Proving Temple's hypothesis for ¹A₁, ³A₁ and ³B₂ in BeHe₂⁶⁺ (equilateral triangle, R = 1.5 bohr)

Two electrons move in the continuum around fixed nuclei: Be, He(1) and He(2) form an equilateral triangle of side R, where R = 1.5. In atomic units Ĥ = h₁ + h₂ + 1/r₁₂, with h = −∇²/2 − 4/r_Be − 2/r_He(1) − 2/r_He(2). Energies omit the nuclear repulsion, 4/1.5 + 2·8/1.5 ≈ 13.333. The point group is C2v, with Be at (0, 0, 0.65), He(1) at (0, 0.75, −0.65) and He(2) at (0, −0.75, −0.65). In each of the sectors ¹A₁ (totally symmetric), ³A₁ and ³B₂ (transforming like y), the levels are E₀ ≤ E₁ ≤ …, with each multiplet counted once. How much repulsion must a bound on E₁ keep for Temple's inequality to bound E₀?

Bounds are rounded outwards (lower ones and ρ down, upper ones up). Gaps and widths come from the printed numbers, and the gaps are rounded up.

For a normalized ψ of K symmetrized correlated Gaussians, λ = ⟨Ĥ⟩ is an upper bound and r = (Ĥ − λ)ψ is the residual. If λ < ρ ≤ E₁, then (Ĥ − E₀)(Ĥ − ρ) ≥ 0, which gives Temple's E₀ ≥ λ − ‖r‖²/(ρ − λ). Even with half its kinetic energy, h is certified to stay above −21. So with T the electrons' kinetic energy and any s > 0, Ĥ + c ≥ (T + s)/2 for c = 42 + s/2. Dividing the product by Ĥ + c discounts the residual's short wavelengths, and gives the weighted bound E₀ ≥ λ − μ(ρ + c)/(ρ − λ) for a certified μ ≥ 2⟨r|(T + s)⁻¹|r⟩. Both norms are rounded up far enough to cover the rounding of λ.

The states of h below −1.67 are counted by the eigenvalues above 1 of its Birman–Schwinger kernel. Expanding that in 1950 Sturmians, with a bound on the rest, shows that eigenvalue number 28 is at most 0.973, so there are only 27: 12×a₁ + 6×b₂ + 6×b₁ + 3×a₂. Gaussian orbitals |i⟩ approximate those, and 2×b₂ + 2×b₁ + 3×a₁ more, marked °, allow for correlation. Bounds on their residuals prove h ≥ Σ eᵢ|i⟩⟨i| − 1.67(1 − P), where P projects on all 34. These are the main ones used below, with their radius about the centre of charge, their mean inverse distance from each kind of centre (which shows where they sit) and their e:

orbital | √⟨r²⟩ | ⟨1/r_Be⟩ | ⟨1/r_He(1)⟩ | e
1a₁ | 0.759 | 3.97 | 0.68 | −10.695
2a₁ | 1.02 | 0.92 | 1.38 | −6.448
1b₂ | 1.16 | 0.78 | 1.39 | −5.551
2b₂ | 1.4 | 1.05 | 0.83 | −3.949
3a₁ | 1.6 | 1.07 | 0.59 | −3.923
4a₁ | 1.4 | 1.04 | 0.84 | −3.799
5a₁ | 1.7 | 0.67 | 0.78 | −3.139
3b₂ | 2.3 | 0.52 | 0.58 | −2.650
7a₁ | 2.3 | 0.58 | 0.61 | −2.306
4b₂ | 2.2 | 0.57 | 0.57 | −2.174
8a₁ | 2.9 | 0.55 | 0.37 | −2.121
5b₂ | 2.8 | 0.50 | 0.48 | −2.076
7b₂° | 1.7 | 1.29 | 1.17 | −1.339
13a₁° | 1.9 | 1.19 | 1.21 | −0.958
8b₂° | 1.8 | 1.06 | 1.40 | −0.614
15a₁° | 1.8 | 2.94 | 0.66 | −0.359

Without repulsion a configuration has its bare energy, the sum of its e. A state with an electron outside P is only known to lie above −10.695 − 1.67 = −12.365, a ceiling on every bound from these orbitals. Bazley's projection restores part of the repulsion: by Cauchy–Schwarz, 1/r₁₂ is at least the operator that is (Q r₁₂ Q)⁻¹ on a set Q of configurations and 0 elsewhere, so that replacement lowers every level. A bound is set either by an eigenvalue of the matrix inside Q or by something left outside. Q starts from the lowest two configurations. Each later step adds the lowest one outside if that holds the bound down, and otherwise the one that gains most at that step. The first few give a certificate: with their bare energies D on a diagonal and a rounded matrix M ≥ Q r₁₂ Q, completing squares in D + M⁻¹ − x leaves as many negative ones as there are eigenvalues below x. That is done with the exact M⁻¹ and shown rounded, without terms under 0.0005, and rounding M and x can leave it a little below the table's row for the same configurations. The conclusions use each table's last row, and not these short certificates. Each table also shows how far below λ the two bounds on E₀ fall with that ρ, rounded up.

¹A₁ has 15·16/2 (a₁⊗a₁) + 8·9/2 (b₂⊗b₂) + 8·9/2 (b₁⊗b₁) + 3·4/2 (a₂⊗a₂) = 198 configurations. With K = 128 (30 s), λ = −19.0716207, ‖r‖² = 1.32, s = 10, c = 47 and μ = 5.44×10⁻⁶.

added to Q | its bare energy | ρ set by | ρ | ρ − λ | Temple gap | weighted gap
nothing |  | 1a₁ 2a₁ | −17.143 | 1.9286207 | 0.685 | 0.0000843
(1a₁)² | −10.695 − 10.695 = −21.390 | 1a₁ 2a₁ | −17.143 | 1.9286207 | 0.685 | 0.0000843
1a₁ 2a₁ | −10.695 − 6.448 = −17.143 | Q's matrix | −16.394 | 2.6776207 | 0.493 | 0.0000622
1a₁ 4a₁ | −10.695 − 3.799 = −14.494 | Q's matrix | −16.361 | 2.7106207 | 0.487 | 0.0000615
1a₁ 3a₁ | −10.695 − 3.923 = −14.618 | Q's matrix | −16.352 | 2.7196207 | 0.486 | 0.0000614
1a₁ 7a₁ | −10.695 − 2.306 = −13.001 | Q's matrix | −16.348 | 2.7236207 | 0.485 | 0.0000613
1a₁ 13a₁° | −10.695 − 0.958 = −11.653 | Q's matrix | −16.344 | 2.7276207 | 0.484 | 0.0000612
all 198 |  | Q's matrix | −16.298 | 2.7736207 | 0.476 | 0.0000603

Dropping the repulsion already gives ρ > λ. For the first three, with x = −16.363:

rows of M | rows of M⁻¹, to four decimals | diagonal of D + M⁻¹ − x
0.555  −0.121  −0.106 | 1.8782  0.2019  0.1694 | −3.1488
−0.121  1.376  −0.298 | 0.2019  0.7804  0.1660 | 0.0004
−0.106  −0.298  1.530 | 0.1694  0.1660  0.6977 | 2.5667

The quadratic form is about −3.149(v₁ − 0.064v₂ − 0.054v₃)² + 2.576(v₃ + 0.069v₂)² + 0.0012v₂². Outside Q nothing is below 1a₁ 3a₁ at −14.618, so E₁ ≥ −16.363, against the table's −16.361.

³A₁ has 15·14/2 (a₁⊗a₁) + 8·7/2 (b₂⊗b₂) + 8·7/2 (b₁⊗b₁) + 3·2/2 (a₂⊗a₂) = 164 configurations. With K = 256 (97 s), λ = −16.3660606, ‖r‖² = 0.806, s = 10, c = 47 and μ = 4.46×10⁻⁶.

added to Q | its bare energy | ρ set by | ρ | ρ − λ | Temple gap | weighted gap
nothing |  | 1a₁ 3a₁ | −14.618 | 1.7480606 | 0.462 | 0.0000827
1a₁ 2a₁ | −10.695 − 6.448 = −17.143 | 1a₁ 3a₁ | −14.618 | 1.7480606 | 0.462 | 0.0000827
1a₁ 3a₁ | −10.695 − 3.923 = −14.618 | 1a₁ 4a₁ | −14.494 | 1.8720606 | 0.431 | 0.0000775
1a₁ 4a₁ | −10.695 − 3.799 = −14.494 | Q's matrix | −13.865 | 2.5010606 | 0.323 | 0.0000591
1a₁ 8a₁ | −10.695 − 2.121 = −12.816 | Q's matrix | −13.846 | 2.5200606 | 0.320 | 0.0000587
1a₁ 15a₁° | −10.695 − 0.359 = −11.054 | 1a₁ 5a₁ | −13.834 | 2.5320606 | 0.319 | 0.0000585
1a₁ 5a₁ | −10.695 − 3.139 = −13.834 | Q's matrix | −13.831 | 2.5350606 | 0.318 | 0.0000584
all 164 |  | Q's matrix | −13.798 | 2.5680606 | 0.314 | 0.0000577

Dropping the repulsion already gives ρ > λ. For the first three, with x = −13.866:

rows of M | rows of M⁻¹, to four decimals | diagonal of D + M⁻¹ − x
1.425  −0.167  −0.262 | 0.7349  0.0904  0.1227 | −2.5421
−0.167  1.344  0.010 | 0.0904  0.7552  0.0103 | 0.0032
−0.262  0.010  1.562 | 0.1227  0.0103  0.6607 | 0.0327

The quadratic form is about −2.542(v₁ − 0.036v₂ − 0.048v₃)² + 0.0386(v₃ + 0.380v₂)² + 0.0008v₂². Outside Q nothing is below 1a₁ 5a₁ at −13.834, so E₁ ≥ −13.866, against the table's −13.865.

³B₂ has 15·8 (a₁⊗b₂) + 8·3 (b₁⊗a₂) = 144 configurations. With K = 256 (94 s), λ = −15.504441, ‖r‖² = 0.760, s = 10, c = 47 and μ = 6.12×10⁻⁶.

added to Q | its bare energy | ρ set by | ρ | ρ − λ | Temple gap | weighted gap
nothing |  | 1a₁ 2b₂ | −14.644 | 0.860441 | 0.884 | 0.000231
1a₁ 1b₂ | −10.695 − 5.551 = −16.246 | 1a₁ 2b₂ | −14.644 | 0.860441 | 0.884 | 0.000231
1a₁ 2b₂ | −10.695 − 3.949 = −14.644 | Q's matrix | −13.858 | 1.646441 | 0.462 | 0.000124
1a₁ 5b₂ | −10.695 − 2.076 = −12.771 | Q's matrix | −13.841 | 1.663441 | 0.457 | 0.000122
1a₁ 8b₂° | −10.695 − 0.614 = −11.309 | Q's matrix | −13.827 | 1.677441 | 0.454 | 0.000122
1a₁ 7b₂° | −10.695 − 1.339 = −12.034 | Q's matrix | −13.821 | 1.683441 | 0.452 | 0.000121
1a₁ 4b₂ | −10.695 − 2.174 = −12.869 | Q's matrix | −13.816 | 1.688441 | 0.451 | 0.000121
all 144 |  | Q's matrix | −13.784 | 1.720441 | 0.442 | 0.000119

Dropping the repulsion already gives ρ > λ. For the first three, with x = −13.842:

rows of M | rows of M⁻¹, to four decimals | diagonal of D + M⁻¹ − x
1.487  −0.233  0.004 | 0.6921  0.1252  0.0138 | −1.7119
−0.233  1.323  −0.316 | 0.1252  0.8005  0.0944 | −0.0015
0.004  −0.316  2.674 | 0.0138  0.0944  0.3851 | 1.4561

The quadratic form is about −1.712(v₁ − 0.073v₂ − 0.008v₃)² + 1.456(v₃ + 0.066v₂)² + 0.0014v₂². Outside Q nothing is below 1a₁ 3b₂ at −13.345, so E₁ ≥ −13.842, against the table's −13.841.

Below, E₀ is enclosed by λ and the smallest gap. Separate Ritz calculations bound E₁ from above. The width of E₀'s enclosure is given relative to the ionization energy (the ion's ground energy, from a separate trial function, less this level's upper bound: −10.692 + 19.071 = 8.379 for ¹A₁, −10.692 + 16.366 = 5.674 for ³A₁, −10.692 + 15.504 = 4.812 for ³B₂).

sector | leading configurations of E₀ → E₁ (uncertified) | E₀ | width | E₁ | E₁ − E₀
¹A₁ | (1a₁)² (97%) → 1a₁ 2a₁ (97%) | [−19.0716810, −19.0716207] | 0.00072% | [−16.298, −16.242] | [2.773, 2.830]
³A₁ | 1a₁ 2a₁ (99%) → 1a₁ 3a₁ (64%) | [−16.3661183, −16.3660606] | 0.0010% | [−13.798, −13.776] | [2.568, 2.591]
³B₂ | 1a₁ 1b₂ (99%) → 1a₁ 2b₂ (97%) | [−15.504560, −15.504441] | 0.0025% | [−13.784, −13.739] | [1.720, 1.766]

The second Ritz value of ψ's Gaussians, −16.237 in ¹A₁ and −13.751 in ³A₁, is above E₁ and would be a false ρ. The lowest triplet is ³A₁, as the same methods give ³B₂ ≥ −15.504560, ³B₁ ≥ −14.335 and ³A₂ ≥ −13.067.